A spin-6 Bose gas with collision energies 4, 1, 7, 5, 1, 0, 7: bounds for all particle numbers

N bosons of spin f = 6 share one spatial mode, so each has 13 states. With n_F the number of pairs of total spin F = 0, 2, 4, 6, 8, 10, 12,
H = 4 n₀ + n₂ + 7 n₄ + 5 n₆ + n₈ + 7 n₁₂.
Bound the ground-state energy E_N for every N, and the energy per pair e = lim 2E_N/N².

Bounds are rounded outwards (lower ones down, upper ones up), and the certificate's constant and x_F terms down. Gaps and percentages come from the printed numbers, and pair fractions are rounded to sum to 1.

The energy per pair is linear in the fractions x_F of pairs with each F, and any condensate bounds it from above. In one Zeeman state the x_F are squared Clebsch–Gordan coefficients, and the energies are about 7 for |6⟩, 3.652 for |5⟩, 3.208 for |4⟩, 3.998 for |3⟩, 4.598 for |2⟩, 3.915 for |1⟩ and 4.033 for |0⟩. The lowest has x = (0, 0, 0, 0, 45/133, 110/437, 66/161). Among all superpositions of two Zeeman states, the following have the two lowest interior minima. The state √p |4⟩ + √(1 − p) |−3⟩ has at most (9813/3059) p² + 3.9980 (1 − p)² + 3.4833 p(1 − p), which is at most 2.631 at p = 0.606. The state √p |6⟩ + √(1 − p) |1⟩ has at most 7 p² + 3.9155 (1 − p)² + (4126/3059) p(1 − p), which is at most 2.818 at p = 0.339. Varying all 13 amplitudes gives e ≤ 2.422, with x ≈ (0.0015, 0.1521, 0.0004, 0.1065, 0.3163, 0.2215, 0.2017).

For k = 1, …, 12, the rank-k multipole's square, N + 2 Σ R_k(F) n_F with the 6j symbol R_k(F) = 13{6 6 F; 6 6 k}, isn't negative. So G_k = Σ R_k(F) x_F ≥ −1/(N − 1), which tends to 0. Minimizing over the x_F under such conditions bounds e from below. Start from e ≥ 0 at x₁₀ = 1, and each time impose the violated one that gains most. Only the closest runners-up are named, and bounds come from the unrounded minima.
1. G₃ = (−308 x₀ − 184 x₂ + 19 x₄ + 140 x₆ + 58 x₈ − 132 x₁₀ + 121 x₁₂)/308 is −3/7 there. Imposing G₃ ≥ 0 gives e ≥ 0.694, at x₈ = 66/95 and x₁₀ = 29/95. In its place, G₂ (which was −0.36) would give 0.311 and G₄ (which was −0.034) would give 0.084.
2. G₂ = (770 x₀ + 609 x₂ + 280 x₄ − 105 x₆ − 370 x₈ − 275 x₁₀ + 484 x₁₂)/770 is −31/70 there. Imposing G₂ ≥ 0 gives e ≥ 1.732, at x₂ ≈ 0.271, x₈ ≈ 0.607 and x₁₂ ≈ 0.122. In its place, G₆ (which was −0.11) would give 1.064, G₅ (which was −0.021) would give 0.952 and G₁ (which was −0.0048) would give 0.718.
3. G₅ = (−5236 x₀ − 578 x₂ + 2320 x₄ − 903 x₆ − 930 x₈ + 1749 x₁₀ + 484 x₁₂)/5236 is −0.126 there. Imposing G₅ ≥ 0 gives e ≥ 2.260, at x₂ ≈ 0.146, x₈ ≈ 0.411, x₁₀ ≈ 0.200 and x₁₂ ≈ 0.243. In its place, G₆ (which was −0.23) would give 2.175.
4. G₆ = (14212 x₀ − 1938 x₂ − 3800 x₄ + 5253 x₆ − 4710 x₈ + 5797 x₁₀ + 484 x₁₂)/14212 is −0.066 there. Imposing G₆ ≥ 0 gives e ≥ 2.381, at x₂ ≈ 0.153, x₆ ≈ 0.094, x₈ ≈ 0.331, x₁₀ ≈ 0.218 and x₁₂ ≈ 0.204.
All 12 now hold. As Σ x_F = 1,
4 x₀ + x₂ + 7 x₄ + 5 x₆ + x₈ + 7 x₁₂ ≥ 2.3814 + 5.924 G₃ + 3.288 G₂ + 1.753 G₅ + 1.829 G₆ + 4.1786 x₀ + 2.7698 x₄,
so for every N, 2.3814 N(N − 1) − 12.794 N ≤ 2E_N ≤ 2.422 N(N − 1). This certificate is rounded.

Unrounded, the best condensate has, for k ≤ 8, G₁ ≈ 0, G₂ ≈ 0.0030, G₃ ≈ 0, G₄ ≈ 0.17, G₅ ≈ 0, G₆ ≈ 0.012, G₇ ≈ 0.13, G₈ ≈ 0.040. With its energy rounded up to 2.422, the excess of 0.0406 over 2.3814 comes from the certificate's terms (multiplier times value in the unrounded state), led by 1.829·0.0124 for G₆ (56%), 3.288·0.00298 for G₂ (24%), 4.1786·0.00147 for x₀ (15%) and 2.7698·0.000387 for x₄ (3%). The other 2% is rounding.

Any q of the bosons have at least the q-particle ground energy, so that energy per pair also bounds e. It can be taken for the plain H, or after subtracting the best multiples of the G_k.
q | levels | e ≥, plain | e ≥, with G_k | gap | time
2 | 7 | 0.000 | 2.381 | 3.4% | 2 ms
3 | 25 | 0.692 | 2.381 | 3.4% | 0.1 s
4 | 86 | 1.196 | 2.381 | 3.4% | 0.4 s
6 | 676 | 1.489 | 2.381 | 3.4% | 5 s
Gaps are shares of 47/13 − 2.422, the gain over the mean pair energy. So 2.381 ≤ e ≤ 2.422. With the energy capped at that upper bound, the linear program proves that the optimal condensate has x₀ ≤ 0.010 and a spin per boson, √(42 G₁), of at most 2.00.

At finite N, the bounds on E_N are:
N | ≥ (same certificate) | ≥ (linear program at this N) | ≤ (diagonalization) | ≤ (condensate)
4 | −11.3 | 1.2 | 7.2 | 14.6
5 | −8.2 | 4.5 | 14.6 | 24.3
6 | −2.7 | 9.0 | 22.4 | 36.4
8 | 15.5 | 25.8 | 52.9 | 67.9
9 | 28.1 | 38.7 | 71.0 | 87.2